A Delsarte–Yudin test of a Reed–Solomon code of length 4 and dimension 2 over GF(7) with all antipodes as a ground state of 1/(r² + 2) on S²³

N = 98 classical particles lie on the unit sphere in ℝ²⁴, and r is the chord between two. The energy E sums 1/(r² + 2) over all 4753 pairs, and E₀ is its minimum. The candidate is the values of all polynomials of degree below 2 over GF(7) at 4 fixed points, with each symbol replaced by a vertex of a regular simplex in ℝ⁶ centred at 0 and the whole vector normalized, together with their negatives.

Bounds are rounded outwards (lower ones down, upper ones up). Unlike other decimals, differences from a bound (also as percentages) use its printed value.

Words that differ in w places have the inner product 1 − (7/24)w. Any 2 symbols determine a word, so inclusion–exclusion counts its partners as 24 at w = 3, 24 at w = 4. The negatives repeat each count with the opposite sign.

With t = x·y = 1 − r²/2, a pair has f(t) = 1/(4 − 2t). The zonal polynomials of S²³ are P₁ = t, P₂ = (24t² − 1)/23, P₃ = (26t³ − 3t)/23, P₄ = (728t⁴ − 156t² + 3)/575, … Decimals are calculated from unrounded values, and then rounded.
t | partners n | f | P₂ | P₃ | P₄
−1 | 1 | 1/6 | 1 | −1 | 1
−1/6 | 24 | 3/13 | −1/69 | 41/2484 | −5/3726
−1/8 | 24 | 4/17 | −5/184 | 83/5888 | 379/294400
1/8 | 24 | 4/15 | −5/184 | −83/5888 | 379/294400
1/6 | 24 | 3/11 | −1/69 | −41/2484 | −5/3726
So E/N = ½ Σ n f = 1772027/145860. The candidate's structure factors S_k = 1 + Σ n P_k are S₁ = 0, S₂ = 0, S₃ = 0, S₄ = 992299/496800, so it's a 3-design. Any configuration's S_k are sums of squares, and for h = Σ c_k P_k,
2E/N = 98c₀ − h(1) + Σ n (f − h) + Σ_(k≥1) c_k S_k.
A bound needs h ≤ f and c₁, c₂, … ≥ 0.

In an ideal 3-design, the 97 partners would have Σt = −1, Σt² = 37/12, Σt³ = −1. Gauss quadrature puts them at the roots of 876t² + 276t − 25, that is at −0.3885, 0.0735, with weights 17.59, 79.41. Let h touch f nearby. The divided differences of f at −2/5, −2/5, 1/10, 1/10 are
order 0: 5/24, 5/24, 5/19, 5/19
order 1: 25/288, 25/228, 50/361
order 2: 125/2736, 125/2166
order 3: 625/25992
Newton's products expand as
t + 2/5 = 2/5 + P₁
(t + 2/5)² = 121/600 + (4/5) P₁ + (23/24) P₂
(t + 2/5)²(t − 1/10) = 79/6000 + (127/650) P₁ + (161/240) P₂ + (23/26) P₃
So h = 157565/623808 + 0.12805345 P₁ + (37375/623808) P₂ + (14375/675792) P₃. The slack f − h = (625/25992)(t + 2/5)²(t − 1/10)²/(2 − t) is nonnegative on [−1, 1). Hence E₀/N ≥ (98c₀ − h(1))/2 = (98 × 157565/623808 − 5335/11552)/2, and
12.14578 ≤ E₀/N ≤ 12.14883.

These bounds differ by 0.00305, which is 2.9% of the 0.106 saved over random positions. Of the slack, 57.6% comes from t = −1, 17.0% from t = −1/6, 17.1% from t = −1/8, 0.9% from t = 1/8 and 7.4% from t = 1/6. The candidate is not a ground state: numerical descent reaches a verified E/N ≤ 12.14677, which is below the candidate's E/N by 0.00205, or 67% of the gap. So 12.14578 ≤ E₀/N ≤ 12.14677.

Lower degrees give 12.062 (degree 1, contacts at −0.01) and 12.127 (degree 2, contacts at −1, 0.022).